Forces and potentials from energy bounds for ¹A₁ and ³B₂ in LiH₂³⁺ (isosceles triangle with apex angle 150°, R = 1.25 bohr)

Two electrons move in the continuum around fixed nuclei: H(1) and H(2) are each a distance R from Li, at an angle of 150°, where R = 1.25. In atomic units Ĥ = h₁ + h₂ + 1/r₁₂, with h = −∇²/2 − 1/r_H(1) − 3/r_Li − 1/r_H(2). Energies omit the nuclear repulsion, 2·3/1.25 + 1/2.415 ≈ 5.214. The point group is C2v, with H(1) at (0, 1.21, −0.19), Li at (0, 0, 0.13) and H(2) at (0, −1.21, −0.19). In each of the sectors ¹A₁ (totally symmetric) and ³B₂ (transforming like y), the levels are E₀ ≤ E₁ ≤ …, with each multiplet counted once. What does an enclosure of E₀ prove about the exact state?

Bounds are rounded outwards (lower ones and ρ down, upper ones up), and the factor 2λ + 2c − s is rounded up. Relative widths come from the printed numbers.

Certified lower bounds on the levels of h include −6.108 (1a₁), −2.901 (1b₂), −2.558 (2a₁), −2.236 (3a₁), −1.391 (2b₂) and −1.286 (3b₂). Their sums bound the levels of Ĥ, as the repulsion is positive. Bazley's projection, 1/r₁₂ ≥ (Q r₁₂ Q)⁻¹ with Q spanned by the pairs of 43 orbitals, restores part of it:

sector | some low configurations without repulsion | Bazley's E₀ ≥ | Bazley's E₁ ≥
¹A₁ | (1a₁)² −12.216, 1a₁ 2a₁ −8.666, 1a₁ 3a₁ −8.344 | −10.612 | −7.843
³B₂ | 1a₁ 1b₂ −9.009, 1a₁ 2b₂ −7.499, 1a₁ 3b₂ −7.394 | −8.254 | −7.022

A normalized ψ of K correlated Gaussians has λ = ⟨Ĥ⟩ and r = (Ĥ − λ)ψ. Even with half its kinetic energy, h is certified to stay above −11.1. So with T the electrons' kinetic energy and any s > 0, Ĥ + c ≥ (T + s)/2 for c = 22.2 + s/2. Given ρ ≤ E₁ and μ ≥ ⟨r|(Ĥ + c)⁻¹|r⟩, the weighted Temple inequality bounds λ − E₀ by ε = μ(ρ + c)/(ρ − λ). Where Bazley's bound on E₀ is closer, ε is the distance to that. The part χ of ψ orthogonal to the exact state lies above ρ and has ⟨χ|Ĥ − E₀|χ⟩ ≤ ε, so ‖χ‖² ≤ b = ε/(ρ − λ) and ⟨χ|T|χ⟩ ≤ τ = 2ε + (2λ + 2c − s)b. By hydrogen's inequality ⟨χ|1/r|χ⟩ ≤ ‖χ‖‖∇χ‖, its 1/r₁₂ is at most √(bτ), and its Σ1/r over both electrons twice that. For an operator A ≥ 0, √⟨A⟩ obeys the triangle inequality, so the exact mean lies between the two values (√⟨ψ|A|ψ⟩ ± √⟨χ|A|χ⟩)², once the larger is divided by 1 − b. Each step is rounded outwards, with μ covering the rounding of λ, and each ± has one more unit in its last digit for the rounding of the root before it.

¹A₁ has ρ = −7.843, s = 5 and c = 24.7. Some smaller bases give:

K | λ | μ | ε | b | τ | √(T in ψ) ± √τ | exact T
16 | −10.4924 | 0.00405 | 0.0258 | 0.00974 | 0.280 | 2.705 ± 0.531 | [4.7, 10.6]
32 | −10.49379 | 0.000430 | 0.00274 | 0.00104 | 0.0299 | 2.705 ± 0.174 | [6.4, 8.3]
64 | −10.493940 | 3.42×10⁻⁵ | 0.000218 | 8.23×10⁻⁵ | 0.00237 | 2.7050 ± 0.0488 | [7.05, 7.59]

At K = 128 (11 s), λ = −10.4939518 and μ = 2.36×10⁻⁶. Rounding up, ε = 0.0000151, b = 0.0000151/2.6509518 = 5.70×10⁻⁶, τ = 2·0.0000151 + 23.42·5.70×10⁻⁶ = 0.000164 and √(bτ) = 3.06×10⁻⁵.

A | mean in ψ | its root ± √(bound in χ) | exact mean | relative width
T | 7.31726 | 2.7050 ± 0.0130 | [7.24, 7.39] | 2.0%
1/r₁₂ | 1.569786 | 1.25291 ± 0.00555 | [1.555, 1.584] | 1.8%
Σ1/r_H(1) | 1.629070 | 1.27635 ± 0.00784 | [1.609, 1.650] | 2.5%
Σ1/r_Li | 5.374286 | 2.31825 ± 0.00784 | [5.337, 5.411] | 1.4%

³B₂ has ρ = −7.022, s = 5 and c = 24.7. Some smaller bases give:

K | λ | μ | ε | b | τ | √(T in ψ) ± √τ | exact T
32 | −8.2425 | 0.000839 | 0.0115 | 0.00943 | 0.287 | 2.430 ± 0.537 | [3.5, 8.9]
64 | −8.24283 | 8.12×10⁻⁵ | 0.00118 | 0.000967 | 0.0294 | 2.430 ± 0.173 | [5.0, 6.8]
128 | −8.242860 | 8.78×10⁻⁶ | 0.000128 | 0.000105 | 0.00319 | 2.4301 ± 0.0566 | [5.63, 6.19]

At K = 256 (36 s), λ = −8.2428628 and μ = 1.90×10⁻⁶. Rounding up, ε = 0.0000276, b = 0.0000276/1.2208628 = 2.27×10⁻⁵, τ = 2·0.0000276 + 27.92·2.27×10⁻⁵ = 0.000689 and √(bτ) = 0.000126.

A | mean in ψ | its root ± √(bound in χ) | exact mean | relative width
T | 5.90561 | 2.4301 ± 0.0264 | [5.77, 6.04] | 4.6%
1/r₁₂ | 0.72959 | 0.8542 ± 0.0114 | [0.710, 0.750] | 5.5%
Σ1/r_H(1) | 1.79424 | 1.3395 ± 0.0160 | [1.751, 1.838] | 4.8%
Σ1/r_Li | 3.76320 | 1.9399 ± 0.0160 | [3.70, 3.83] | 3.5%

The total energy E is E₀ ∈ [λ − ε, λ] plus the centres' own [5.2141, 5.2142]. The virial theorem gives the force on a uniform stretch, −R dE/dR = E + ⟨T⟩:

state | E | E + ⟨T⟩ | dE/dR | the frame tends to
¹A₁ | [−5.2799, −5.2797] | [1.9601, 2.1103] | [−1.69, −1.56] | expand
³B₂ | [−3.0288, −3.0286] | [2.7412, 3.0114] | [−2.41, −2.19] | expand

The exact means are ordered as follows.
T: ³B₂ < ¹A₁
1/r₁₂: ³B₂ < ¹A₁
Σ1/r_H(1): ¹A₁ < ³B₂
Σ1/r_Li: ³B₂ < ¹A₁